Pairing of 8 active spin-½ fermions in an evenly spaced ladder of 6-fold levels: quasi-spin bounds

The model keeps seven levels at ε = 0, 1, 2, 3, 4, 5, 6 (in model units), with room for Ω = 3, 3, 3, 3, 3, 3, 3 time-reversed pairs. All 8 spin-½ fermions are paired (seniority 0). With p_j pairs in level j, and S₊ = Σ S_j₊ creating a pair in any state,
H = 2 p₂ + 4 p₃ + 6 p₄ + 8 p₅ + 10 p₆ + 12 p₇ − G S₊S₋, G = 0.5.
Bound the lowest energy E in this sector.

Bounds are rounded outwards (lower ones down, upper ones up), and the terms that go into them to the safe side. Gaps come from the printed numbers, unless stated otherwise.

The levels are quasi-spins 3/2, 3/2, 3/2, 3/2, 3/2, 3/2, 3/2, with S_j₊S_j₋ = p_j(Ω_j − p_j + 1). The Fermi sea p = (3, 1, 0, 0, 0, 0, 0) gives E ≤ 2 − 0.5·(3·1 + 1·3) = −1. The total quasi-spin is ≤ 21/2, so its Casimir gives S₊S₋ ≤ 4·18 = 72 and E ≥ 2 − 0.5·72 = −34. The state φ that attains 72 fills each level to 4/21, and has energy (4/21)·126 − 36 ≤ −12.00.

Schur complement. The state φ draws 4 of 21 places without replacement, so its energy variance is (4·17/20)·[1092/21 − (126/21)²] ≤ 54.4. Orthogonal to φ the quasi-spin is ≤ 19/2, so S₊S₋ ≤ 3·17 and H ≥ 2 − 0.5·51 = −23.5. The lower root of (−12 − E)(−23.5 − E) = 54.4 gives E ≥ −27.11.

Cooper pairs as bosons. Since p_j ≥ S_j₊S_j₋/Ω_j, Cauchy–Schwarz shows that each pair has at least the energy z, for any z < 0 with G Σ Ω_j/(2ε_j − z) ≤ 1. At z = −5.97 that sum is 0.5·(3/5.97 + 3/7.97 + 3/9.97 + 3/11.97 + 3/13.97 + 3/15.97 + 3/17.97) < 1, so E ≥ 4·(−5.97) ≥ −23.88.

Two-level pieces. Write H as a sum of six pieces, each with one step of the spectrum and a share of G, so that E is at least the sum of their minima. With q pairs above level k, a piece is tridiagonal in q, for two quasi-spins that Perron–Frobenius makes maximal.
k | piece | quasi-spins | q | lowest ≥
1 | 2 q − 0.115 S₊S₋ | 3/2, 9 | 1 to 4 | −2.409
2 | 2 q − 0.12 S₊S₋ | 3, 15/2 | 0 to 4 | −4.237
3 | 2 q − 0.115 S₊S₋ | 9/2, 6 | 0 to 4 | −5.090
4 | 2 q − 0.09 S₊S₋ | 6, 9/2 | 0 to 4 | −4.481
5 | 2 q − 0.055 S₊S₋ | 15/2, 3 | 0 to 4 | −3.020
6 | 2 q − 0.005 S₊S₋ | 9, 3/2 | 0 to 3 | −0.303
Piece 1 has diagonal (−0.415, −0.37, 0.135, 1.1) and off-diagonal −0.115·(√102, √192, √180). Shifted by 2.409, its pivots are 1.99, 1.36, 0.680, 0.010 > 0.
Piece 2 has diagonal (−1.44, −1.24, −0.56, 0.6, 2.24) and off-diagonal −0.12·(√180, √336, √390, √288). Shifted by 4.237, its pivots are 2.80, 2.07, 1.34, 0.646, 0.055 > 0.
Piece 6 has diagonal (−0.3, 1.745, 3.81, 5.895) and off-diagonal −0.005·(√180, √192, √102). Shifted by 0.303, its pivots are 0.00300, 0.548, 4.10, 6.2 > 0.
Summing all six, E ≥ −19.54.

Barta. No off-diagonal element of H is positive, so E is at least the least local energy Hψ/ψ of any ψ > 0. With the amplitude Π x_j^p_j on each placement of the 4 pairs, Hψ/ψ = Σ 2ε_j p_j − G[4 + (Σ p_j/x_j)(Σ (Ω_j − p_j) x_j)]. For x = 1, 0.751, 0.601, 0.5, 0.429, 0.375, 0.333, the five lowest of the 203 fillings p and the highest are
(0, 0, 0, 0, 0, 1, 3): 46 − 0.5·(4 + 11.676·10.593) ≥ −17.85
(0, 0, 0, 0, 0, 2, 2): 44 − 0.5·(4 + 11.34·10.551) ≥ −17.83
(0, 0, 0, 0, 0, 3, 1): 42 − 0.5·(4 + 11.0031·10.509) ≥ −17.82
(0, 0, 0, 3, 1, 0, 0): 26 − 0.5·(4 + 8.332·10.038) ≥ −17.82
(0, 0, 1, 3, 0, 0, 0): 22 − 0.5·(4 + 7.664·9.866) ≥ −17.81
(2, 0, 0, 0, 0, 0, 2): 24 − 0.5·(4 + 8.007·9.301) ≥ −15.24
So E ≥ −17.85.

The projected BCS state (S₁₊ + 0.78 S₂₊ + 0.62 S₃₊ + 0.51 S₄₊ + 0.43 S₅₊ + 0.37 S₆₊ + 0.32 S₇₊)⁴|0⟩/4! has a squared norm of about 106, the t⁴ coefficient of (1 + t)³ (1 + 0.6084 t)³ (1 + 0.3844 t)³ (1 + 0.2601 t)³ (1 + 0.1849 t)³ (1 + 0.1369 t)³ (1 + 0.1024 t)³. It has ⟨p⟩ ≈ 1.27, 0.900, 0.624, 0.445, 0.326, 0.247, 0.187 and, from unrounded values, Σ 2ε_j⟨p_j⟩ ≤ 14.28912 and ⟨S₊S₋⟩ ≥ 62.60213, so E ≤ 14.28912 − 0.5·62.60213 ≤ −17.0119. Barta's least and greatest local energies Hψ/ψ for a converged ψ > 0 (203 components, 30 ms) give −17.0167 ≤ E ≤ −17.0166, with ⟨p⟩ ≈ 1.28, 0.899, 0.624, 0.442, 0.324, 0.245, 0.191. That upper bound is a gain of 16.0166 on the sea, of which this projected state misses 0.029%.

The column G = 0.5 gives the gap from each lower bound above to −17.0166, as a share of that gain. The other two use their own gains, and retuned, unrounded bounds.
method | G = 0.125 | G = 0.5 | G = 2 | time
Casimir | 1258% | 106% | 19% | <1 ms
Schur | 1236% | 63% | 1.0% | <1 ms
bosons | 185% | 43% | 13% | 0.2 s
two-level pieces | 255% | 16% | 0.77% | 0.2 s
Barta | 110% | 5.2% | 0.19% | 40 ms